Quantum bond vibrations in a C₁₆H₁₂⁺ skeleton with two five-membered rings and one seven-membered ring

In a Su–Schrieffer–Heeger model without Coulomb terms, 15 π electrons in all, each of spin ½, move on 16 carbon atoms, bonded along 1–2–3–4–5–6–7–8–9–10–11–2, 3–7, 6–12–13–14–15–16–12. The one-electron matrix h has −t on each of the 18 bonds, and each t is the coordinate of its own untruncated oscillator, with the potential (t − 1)²/κ and the quantum ω. In units of an unstrained bond's hopping, κ = 0.6 and ω = 0.1. Enclose the ground energy E, counted from the free oscillators' zero-point energy.

Bounds are rounded outwards (lower ones down, upper ones up), and both terms of a bond's energy are rounded so as to lower it. The tables' gaps come from the printed numbers.

At t = 1, det(x + h) = (x − 1)(x² + x − 1)(x¹³ − 16x¹¹ − x¹⁰ + 96x⁹ + 10x⁸ − 268x⁷ − 34x⁶ + 348x⁵ + 44x⁴ − 179x³ − 12x² + 24x − 3). The occupied Hückel levels are −2.456, −2.085, −1.681, −1.511, −1.000, −0.856, −0.618, −0.240, the last singly, which before rounding give −20.653. A Lewis structure that doubles 1–2, 3–7, 4–5, 6–12, 8–9, 10–11, 13–14, at t = 1.6, gives E ≤ −7·2.6 = −18.2.

At any geometry the electrons' energy is at least −tr|X| − μ, with X = h − μ, and tr|X| ≤ tr(A + XA⁻¹X)/2 for every matrix A > 0. That is quadratic in the t's, so H lies above a set of softened harmonic oscillators. For μ = 0 and a diagonal A, each atom adds −A/2. A bond gains −ct², with c the mean of 1/A on its two atoms, and its ground energy is −c/(1 − κc) + (ω/2)(√(1 − κc) − 1).
A = 2.1, as in McClelland's bound, gives E ≥ −16·1.05 − 18(0.6667 + 0.0078) = −28.941. Better, take A = 1.5 on the one atom with one bond, 2 on the ten atoms with two bonds and 2.4 on the five atoms with three bonds:
one bond of type 1–3: c = 13/24, 1 − κc = 27/40, energy −0.8025 − 0.009
seven bonds of type 2–2: c = 1/2, 1 − κc = 7/10, energy −0.7143 − 0.0082
six bonds of type 2–3: c = 11/24, 1 − κc = 29/40, energy −0.6322 − 0.0075
four bonds of type 3–3: c = 5/12, 1 − κc = 3/4, energy −0.5556 − 0.0067
So E ≥ −(1·1.5 + 10·2 + 5·2.4)/2 − 1·0.8115 − 7·0.7225 − 6·0.6397 − 4·0.5623 = −28.7064.

From above, relaxing the bonds to t = 1 + κp, with p the bond order, moves the levels to −3.24, −2.80, −2.28, −2.04, −1.39, −1.20, −1.02, −0.31, at an elastic cost of 3.834. From the unrounded levels, that determinant gives E ≤ −24.395, and mixing in states with one phonon and one electron–hole pair gives E ≤ −24.457 (40 ms). The tables give upper minus lower bound relative to the upper bound's gain over Hückel, here 3.804. The choice A = |X|, with μ at the Fermi level, makes the inequality exact at one geometry, but here μ lies on the half-filled level, so |X| is singular. The first two rows are worked above, and the last bound is a separate certificate with a full matrix A.
A | E ≥ | gap
a number | −28.941 | 118%
by number of bonds | −28.7064 | 112%
optimized (50 ms) | −24.870 | 11%

The optimized A leaves frequencies of 0.25 to 0.86 times ω. Against the determinant it loses 0.475, 33% of that in the potential's minimum and 67% in zero-point energy, while the phonon admixture gains 0.062. Uncertified:
bonds | relaxed t | mean t in the lower bound
1–2, 10–11 | 1.43 | 1.41
2–3 | 1.26 | 1.27
2–11 | 1.28 | 1.29
3–4 | 1.27 | 1.29
3–7 | 1.34 | 1.30
4–5 | 1.48 | 1.45
5–6 | 1.25 | 1.28
6–7 | 1.20 | 1.22
6–12 | 1.43 | 1.38
7–8 | 1.36 | 1.37
8–9 | 1.39 | 1.37
9–10 | 1.35 | 1.36
12–13, 12–16 | 1.23 | 1.25
13–14, 15–16 | 1.51 | 1.48
14–15 | 1.23 | 1.26

one change | range of relaxed t | E ≥, optimized A | E ≤ | gap
ω = 0.03 | as above | −24.633 | −24.415 | 5.8%
ω = 0.3 | as above | −25.439 | −24.557 | 23%
ω = 0.5 | as above | −25.935 | −24.638 | 33%
ω = 1 | as above | −27.025 | −24.797 | 54%
κ = 0.1 | 1.04 to 1.08 | −21.406 | −21.277 | 21%
κ = 0.2 | 1.07 to 1.15 | −22.108 | −21.904 | 16%
κ = 0.3 | 1.10 to 1.24 | −22.801 | −22.535 | 14%
κ = 1.2 | 1.38 to 2.07 | −29.046 | −28.370 | 8.8%
κ = 1.5 | 1.44 to 2.36 | −31.171 | −30.356 | 8.4%